Building Bazley's bound for ¹A₁, ³B₂ and ¹B₂ in He₂H₂⁴⁺ (R × 3R/2 rectangle, R = 1.5 bohr)

Two electrons move in the continuum around fixed nuclei: He(1), H(1), H(2) and He(2) go round a rectangle, whose side He(1)–H(1) is R and whose side H(1)–H(2) is 3R/2, where R = 1.5. In atomic units Ĥ = h₁ + h₂ + 1/r₁₂, with h = −∇²/2 − 2/r_He(1) − 1/r_H(1) − 1/r_H(2) − 2/r_He(2). Energies omit the nuclear repulsion, 2·2/1.5 + 1/2.25 + 4/2.25 + 2·2/2.704 ≈ 6.368. The point group is C2v, with He(1) at (0, −1.13, −0.50), H(1) at (0, −1.13, 1.00), H(2) at (0, 1.13, 1.00) and He(2) at (0, 1.13, −0.50). In each of the sectors ¹A₁ (totally symmetric), ³B₂ (transforming like y) and ¹B₂, the levels are E₀ ≤ E₁ ≤ …, with each multiplet counted once. Which configurations carry the lower bound on E₀?

Bounds are rounded outwards (lower ones down, upper ones up). Gaps and percentages come from the printed numbers.

The states of h below −1.22 are counted by the eigenvalues above 1 of its Birman–Schwinger kernel. Expanding that in 1540 Sturmians, with a bound on the rest, shows that eigenvalue number 16 is at most 0.979, so there are only 15: 7×a₁ + 4×b₂ + 3×b₁ + a₂. Gaussian orbitals |i⟩ approximate those, and 2×a₁ + b₂ + a₂ + b₁ more, marked °, allow for correlation. Bounds on their residuals prove h ≥ Σ eᵢ|i⟩⟨i| − 1.22(1 − P), where P projects on all 20. These are the main ones used below, with their radius about the centre of charge, their mean inverse distance from each kind of centre (which shows where they sit) and their e:

orbital | √⟨r²⟩ | ⟨1/r_He(1)⟩ | ⟨1/r_H(1)⟩ | e
1a₁ | 1.33 | 1.16 | 0.58 | −4.117
1b₂ | 1.45 | 1.27 | 0.56 | −3.822
2a₁ | 1.66 | 0.63 | 0.83 | −2.759
2b₂ | 1.92 | 0.60 | 0.89 | −2.321
3a₁ | 1.8 | 0.71 | 0.52 | −2.138
4a₁ | 2.5 | 0.52 | 0.40 | −1.859
3b₂ | 2.9 | 0.49 | 0.38 | −1.626
7a₁ | 2.9 | 0.44 | 0.45 | −1.300
8a₁° | 2.4 | 0.68 | 0.56 | −1.127
9a₁° | 2.5 | 0.82 | 0.47 | −0.912

Without repulsion a configuration has its bare energy, the sum of its e. A state with an electron outside P is only known to lie above −4.117 − 1.22 = −5.337, a ceiling on every bound from these orbitals. Bazley's projection restores part of the repulsion: by Cauchy–Schwarz, 1/r₁₂ is at least the operator that is (Q r₁₂ Q)⁻¹ on a set Q of configurations and 0 elsewhere, so that replacement lowers every level. A bound is set either by an eigenvalue of the matrix inside Q or by something left outside. Q starts from the lowest configuration. Each later step adds the lowest one outside if that holds the bound down, and otherwise the one that gains most at that step. The first few give a certificate: with their bare energies D on a diagonal and a rounded matrix M ≥ Q r₁₂ Q, completing squares in D + M⁻¹ − x leaves as many negative ones as there are eigenvalues below x. That is done with the exact M⁻¹ and shown rounded, without terms under 0.0005, and rounding M and x can leave it a little below the table's row for the same configurations. The conclusions use each table's last row, and not these short certificates.

¹A₁ has 9·10/2 (a₁⊗a₁) + 5·6/2 (b₂⊗b₂) + 4·5/2 (b₁⊗b₁) + 2·3/2 (a₂⊗a₂) = 73 configurations. From above, 256 correlated Gaussians give −7.5763, which leaves 0.6577 to recover from bare (1a₁)².

added to Q | its bare energy | bound set by | E₀ ≥ | recovered
(1a₁)² | −4.117 − 4.117 = −8.234 | (1b₂)² | −7.644 | 89.7%
(1b₂)² | −3.822 − 3.822 = −7.644 | Q's matrix | −7.628 | 92.1%
1a₁ 4a₁ | −4.117 − 1.859 = −5.976 | Q's matrix | −7.621 | 93.2%
1a₁ 3a₁ | −4.117 − 2.138 = −6.255 | Q's matrix | −7.615 | 94.1%
1a₁ 9a₁° | −4.117 − 0.912 = −5.029 | Q's matrix | −7.613 | 94.4%
(2a₁)² | −2.759 − 2.759 = −5.518 | Q's matrix | −7.611 | 94.7%
1a₁ 8a₁° | −4.117 − 1.127 = −5.244 | Q's matrix | −7.609 | 95.0%
all 73 |  | Q's matrix | −7.599 | 96.5%

For the first three, with x = −7.622:

rows of M | rows of M⁻¹, to four decimals | diagonal of D + M⁻¹ − x
1.645  −0.609  −0.262 | 0.7106  0.2456  0.0740 | 0.0986
−0.609  1.763  −0.004 | 0.2456  0.6521  0.0265 | 0.6301
−0.262  −0.004  2.528 | 0.0740  0.0265  0.4033 | 2.0493

The quadratic form is about 2.049(v₃ + 0.036v₁ + 0.013v₂)² + 0.630(v₂ + 0.389v₁)² + 0.0009v₁². Outside Q nothing is below 1a₁ 2a₁ at −6.876, so E₀ ≥ −7.622, against the table's −7.621.

³B₂ has 9·5 (a₁⊗b₂) + 4·2 (b₁⊗a₂) = 53 configurations. From above, 256 correlated Gaussians give −7.4711, which leaves 0.4679 to recover from bare 1a₁ 1b₂.

added to Q | its bare energy | bound set by | E₀ ≥ | recovered
1a₁ 1b₂ | −4.117 − 3.822 = −7.939 | Q's matrix | −7.508 | 92.1%
1b₂ 3a₁ | −3.822 − 2.138 = −5.960 | Q's matrix | −7.496 | 94.7%
1b₂ 8a₁° | −3.822 − 1.127 = −4.949 | Q's matrix | −7.494 | 95.1%
1a₁ 3b₂ | −4.117 − 1.626 = −5.743 | Q's matrix | −7.491 | 95.7%
1b₂ 4a₁ | −3.822 − 1.859 = −5.681 | Q's matrix | −7.489 | 96.2%
1b₂ 7a₁ | −3.822 − 1.300 = −5.122 | Q's matrix | −7.488 | 96.4%
2a₁ 2b₂ | −2.759 − 2.321 = −5.080 | Q's matrix | −7.488 | 96.4%
all 53 |  | Q's matrix | −7.486 | 96.8%

For the first three, with x = −7.496:

rows of M | rows of M⁻¹, to four decimals | diagonal of D + M⁻¹ − x
2.33  −0.44  −0.12 | 0.4486  0.0934  0.0353 | 0.0056
−0.44  2.25  −0.36 | 0.0934  0.4744  0.0734 | 2.0104
−0.12  −0.36  2.48 | 0.0353  0.0734  0.4156 | 2.9626

The quadratic form is about 2.963(v₃ + 0.012v₁ + 0.025v₂)² + 2.009(v₂ + 0.046v₁)² + 0.0010v₁². Outside Q nothing is below 1b₂ 2a₁ at −6.581, so E₀ ≥ −7.496, against the table's −7.494.

¹B₂ has 9·5 (a₁⊗b₂) + 4·2 (b₁⊗a₂) = 53 configurations. From above, 256 correlated Gaussians give −6.8424, which leaves 1.0966 to recover from bare 1a₁ 1b₂.

added to Q | its bare energy | bound set by | E₀ ≥ | recovered
1a₁ 1b₂ | −4.117 − 3.822 = −7.939 | Q's matrix | −7.031 | 82.8%
1a₁ 3b₂ | −4.117 − 1.626 = −5.743 | Q's matrix | −7.021 | 83.7%
1b₂ 4a₁ | −3.822 − 1.859 = −5.681 | Q's matrix | −7.009 | 84.8%
1b₂ 9a₁° | −3.822 − 0.912 = −4.734 | Q's matrix | −7.002 | 85.4%
1b₂ 3a₁ | −3.822 − 2.138 = −5.960 | Q's matrix | −6.995 | 86.1%
2a₁ 2b₂ | −2.759 − 2.321 = −5.080 | Q's matrix | −6.988 | 86.7%
1b₂ 2a₁ | −3.822 − 2.759 = −6.581 | Q's matrix | −6.982 | 87.3%
all 53 |  | Q's matrix | −6.952 | 90.0%

For the first three, with x = −7.011:

rows of M | rows of M⁻¹, to four decimals | diagonal of D + M⁻¹ − x
1.102  −0.215  −0.180 | 0.9367  0.0828  0.0802 | 0.0087
−0.215  2.897  −0.480 | 0.0828  0.3634  0.0728 | 1.6314
−0.180  −0.480  2.599 | 0.0802  0.0728  0.4038 | 1.7338

The quadratic form is about 1.734(v₃ + 0.046v₁ + 0.042v₂)² + 1.628(v₂ + 0.049v₁)² + 0.0011v₁². Outside Q nothing is below 1b₂ 2a₁ at −6.581, so E₀ ≥ −7.011, against the table's −7.009.

Taking out of the full Q every configuration with an orbital of one symmetry lowers the bounds by:

orbitals | ¹A₁ | ³B₂ | ¹B₂
a₁ | 0.635 (to bare (1a₁)²) | 0.453 (to bare 1a₁ 1b₂) | 0.987 (to bare 1a₁ 1b₂)
b₂ | 0.045 (to bare (1b₂)²) | 0.453 (to bare 1a₁ 1b₂) | 0.987 (to bare 1a₁ 1b₂)
b₁ | 0.004 | under 0.001 | 0.011
a₂ | 0.001 | under 0.001 | 0.011

The full bounds took 11 s. In the vector that attains each (uncertified), the slack comes from the projected repulsion and from replacing h by e. Those two parts reach from the unrounded bound up to that vector's own true energy, and so need not add up to the gap to the Gaussians' upper bound. That gap is also given relative to the ionization energy (the ion's ground energy, from a separate trial function, less this level's upper bound: −4.114 + 7.576 = 3.462 for ¹A₁, −4.114 + 7.471 = 3.357 for ³B₂, −4.114 + 6.842 = 2.728 for ¹B₂).

sector | leading weights | true − projected repulsion | ⟨h₁ + h₂⟩ − bare | gap
¹A₁ | (1a₁)² 0.854, (1b₂)² 0.141, 1a₁ 3a₁ 0.0020 | 0.5641 − 0.5421 = 0.0220 | 0.0064 | 0.0227 (0.66%)
³B₂ | 1a₁ 1b₂ 0.996, 1b₂ 3a₁ 0.0022 | 0.4556 − 0.4474 = 0.0082 | 0.0070 | 0.0149 (0.44%)
¹B₂ | 1a₁ 1b₂ 0.971, 1b₂ 2a₁ 0.011, 1a₁ 2b₂ 0.0040 | 1.0747 − 0.9341 = 0.1406 | 0.0075 | 0.1096 (4.0%)